A particle in a wavy disc with the harmonics 2, 3 and 4

A hard wall follows (ρ cos t, ρ sin t), with ρ = 1 + 0.2 cos 2t + 0.05 cos 3t − 0.05 cos 4t. Bound the lowest eigenvalue λ of the continuum −∇² inside.

Bounds, including those on the sums u and v, are rounded outwards (lower ones down, upper ones up). Percentages come from the printed bounds.

The area is 1.0225π, so Faber–Krahn gives λ ≥ 5.655. In polar coordinates, these two sums solve −∇²ψ = k²ψ exactly, for k = 2.39 and 2.61:

u = J₀(2.39r) − 0.04 J₁(2.39r) cos θ + 0.6 J₂(2.39r) cos 2θ + 0.29 J₃(2.39r) cos 3θ − 1.2 J₄(2.39r) cos 4θ
v = J₀(2.61r) − 0.02 J₁(2.61r) cos θ + 0.71 J₂(2.61r) cos 2θ + 0.2 J₃(2.61r) cos 3θ − 0.86 J₄(2.61r) cos 4θ

Along the part of the wall that symmetry doesn't repeat, with each term rounded to three decimals and left out if that gives zero:

t | r | u on the wall | v on the wall
0° | 1.200 | −0.212 − 0.015 + 0.289 + 0.083 − 0.138 = 0.007 | −0.301 − 0.006 + 0.345 + 0.066 − 0.129 = −0.025
15° | 1.184 | −0.197 − 0.015 + 0.249 + 0.057 − 0.066 = 0.028 | −0.289 − 0.006 + 0.299 + 0.046 − 0.062 = −0.012
30° | 1.125 | −0.137 − 0.015 + 0.141 + 0.056 = 0.045 | −0.238 − 0.006 + 0.172 + 0.053 = −0.019
45° | 1.015 | −0.010 − 0.015 − 0.042 + 0.080 = 0.013 | −0.119 − 0.006 − 0.035 + 0.077 = −0.083
60° | 0.875 | 0.172 − 0.011 − 0.112 − 0.042 + 0.024 = 0.031 | 0.064 − 0.005 − 0.146 − 0.035 + 0.023 = −0.099
75° | 0.766 | 0.321 − 0.006 − 0.163 − 0.021 − 0.015 = 0.116 | 0.224 − 0.003 − 0.217 − 0.018 − 0.015 = −0.029
90° | 0.750 | 0.344 − 0.183 − 0.027 = 0.134 | 0.248 − 0.244 − 0.027 = −0.023
105° | 0.837 | 0.223 + 0.006 − 0.183 + 0.026 − 0.020 = 0.052 | 0.119 + 0.003 − 0.241 + 0.023 − 0.020 = −0.116
120° | 0.975 | 0.039 + 0.011 − 0.126 + 0.054 + 0.035 = 0.013 | −0.070 + 0.005 − 0.161 + 0.045 + 0.034 = −0.147
135° | 1.085 | −0.094 + 0.013 + 0.048 + 0.100 = 0.067 | −0.198 + 0.006 + 0.039 + 0.095 = −0.058
150° | 1.125 | −0.137 + 0.015 + 0.141 + 0.056 = 0.075 | −0.238 + 0.006 + 0.172 + 0.053 = −0.007
165° | 1.113 | −0.124 + 0.018 + 0.242 − 0.051 − 0.054 = 0.031 | −0.226 + 0.007 + 0.297 − 0.041 − 0.051 = −0.014
180° | 1.100 | −0.110 + 0.019 + 0.277 − 0.070 − 0.105 = 0.011 | −0.213 + 0.008 + 0.342 − 0.057 − 0.099 = −0.019

A fine grid with a bound on the second derivative proves u ≥ 0.0061 and v ≤ −0.0054 on the whole wall. As v(0) = 1, a nodal domain of v lies inside, so λ ≤ 2.61² = 6.8121. If u were negative somewhere inside, that nodal domain would have the level 2.39², and so by Faber–Krahn an area of at least 1.012π. For r ≤ 0.15, |Jₘ(x)| ≤ (x/2)ᵐ/m! gives u ≥ J₀(0.3585) − 0.018 > 0. The remaining area 1π is too small. So u is positive, and by Barta λ ≥ 2.39² = 5.7121. Linear programs for the coefficients, which must leave a margin for the gaps in the grid, give:

highest order | lower | upper | gap/upper | time
0 | 4.0 | 10.5 | 62% | 0.2 s
1 | 4.2 | 10.3 | 59% | 0.2 s
2 | 5.14 | 7.43 | 31% | 0.4 s
4 | 5.79 | 6.73 | 14% | 0.4 s
7 | 6.00 | 6.51 | 7.8% | 0.8 s
11 | 6.14 | 6.36 | 3.5% | 0.9 s
17 | 6.209 | 6.289 | 1.3% | 1.6 s

The best lower bound, 6.209, beats Faber–Krahn by 9.8%.